Testing whether energies add for a rounded linear potential in three dimensions

(a) A particle in three dimensions has H = −∇² + V with V = 2√(1 + r²) − 16/√(1 + r²) (ħ²/2m = 1). E₀ is its lowest energy. The ground state has no node, so work among radial states. Here ∇²ψ = ψ″ + 2ψ′/r, with weight r². Put y = 1/√(1 + r²) ∈ (0, 1], so that y′ = −ry³, r² = 1/y² − 1 and V = 2/y − 16y. Let e₁ and e₂ be the corresponding energies with V replaced by V₁ = −16y and by V₂ = 2/y. Prove or refute the claim E₀ ≥ e₁ + e₂.
(b) As in (a), with V = 9√(1 + r²) − 16/√(1 + r²) (which becomes 9/y − 16y) and V₂ = 9/y.

Bounds are rounded outwards (lower ones down, upper ones up). Percentages and bounds on e₁ + e₂ come from the rounded numbers as printed.

(a) Adding the two Hamiltonians counts the kinetic energy twice, so the claim is not automatic. For real W(r), integrating ‖ψ′ + Wψ‖² by parts gives H = A†A + U, with A = d/dr + W and U = V + div W − W², where div W = W′ + 2W/r. As A†A ≥ 0, H ≥ inf U, and a number lies under U if the difference can be written with no negative term.

For V₁. With W = ary, U = −a² + (2a − 16)y + a²y² + ay³, and inf U is largest near a = 2.25. For W = 7ry/3,
  div W = 14y/3 + 7y³/3 and W² = 49/9 − 49y²/9
  U = −49/9 − 34y/3 + 49y²/9 + 7y³/3
  U + 119/12 = 161/36 − 34y/3 + 49y²/9 + 7y³/3 = (y − 2/3)²(17/81 + 7y/3) + (676/81)(y − 113/156)² ≥ 0
so e₁ ≥ −119/12 > −9.92.

For V₂. With W = ary, U = 2/y − a² + 2ay + a²y² + ay³, and inf U is largest near a = 1.17. For W = ry,
  div W = 2y + y³ and W² = 1 − y²
  U = 2/y − 1 + 2y + y² + y³
  y(U − 107/27) = 2 − 134y/27 + 2y² + y³ + y⁴ = (y − 2/3)²(9/2 + 7y/3 + y²) + y²/6 ≥ 0
so e₂ ≥ 107/27 > 3.96.

For V. Take ψ = φ = y⁴, so that ψ′/φ = −4ry². Averaging over the normalized φ², ⟨yⁿ⁺²⟩/⟨yⁿ⟩ = (n + 5)/(n + 8) and ⟨y⟩ = 256/(105π) (a ratio of beta functions), so ⟨1/y⟩ = 64/(15π), ⟨y⟩ = 256/(105π), ⟨y²⟩ = 5/8 and ⟨y⁴⟩ = 7/16. Then
  kinetic = ⟨16y² − 16y⁴⟩ = 10 − 7 = 3
  potential = ⟨2/y − 16y⟩ = 128/(15π) − 4096/(105π) = −640/(21π)
and E₀ ≤ 3 − 640/(21π) < −6.70.

So E₀ ≤ −6.70 < −5.96 ≤ e₁ + e₂, and the claim is false. Numerically (uncertified) e₁ ≈ −9.697, e₂ ≈ 4.474 and E₀ ≈ −6.987, so the sum is off by 25% of the zero-point energy (7.01).

(b) For V₁. With W = ary, U = −a² + (2a − 16)y + a²y² + ay³, and inf U is largest near a = 2.25. For W = 7ry/3,
  div W = 14y/3 + 7y³/3 and W² = 49/9 − 49y²/9
  U = −49/9 − 34y/3 + 49y²/9 + 7y³/3
  U + 119/12 = 161/36 − 34y/3 + 49y²/9 + 7y³/3 = (y − 2/3)²(17/81 + 7y/3) + (676/81)(y − 113/156)² ≥ 0
so e₁ ≥ −119/12 > −9.92.

For V₂. With W = ary, U = 9/y − a² + 2ay + a²y² + ay³, and inf U is largest near a = 2.24. For W = 2ry,
  div W = 4y + 2y³ and W² = 4 − 4y²
  U = 9/y − 4 + 4y + 4y² + 2y³
  y(U − 14) = 9 − 18y + 4y² + 4y³ + 2y⁴ = (y − 3/4)²(7/8 + 7y + 2y²) + (25/2)(y − 33/40)² ≥ 0
so e₂ ≥ 14.

For V. Take ψ = φ = y^(9/2), so that ψ′/φ = −9ry²/2. Averaging over the normalized φ², ⟨yⁿ⁺²⟩/⟨yⁿ⟩ = (n + 6)/(n + 9) and ⟨y⟩ = 525π/2048 (a ratio of beta functions), so ⟨1/y⟩ = 105π/256, ⟨y⟩ = 525π/2048, ⟨y²⟩ = 2/3 and ⟨y⁴⟩ = 16/33. Then
  kinetic = ⟨81y²/4 − 81y⁴/4⟩ = 27/2 − 108/11 = 81/22
  potential = ⟨9/y − 16y⟩ = 945π/256 − 525π/128 = −105π/256
and E₀ ≤ 81/22 − 105π/256 < 2.40.

So E₀ ≤ 2.40 < 4.08 ≤ e₁ + e₂, and the claim is false. Numerically (uncertified) e₁ ≈ −9.697, e₂ ≈ 14.698 and E₀ ≈ 1.979, so the sum is off by 34% of the zero-point energy (8.98).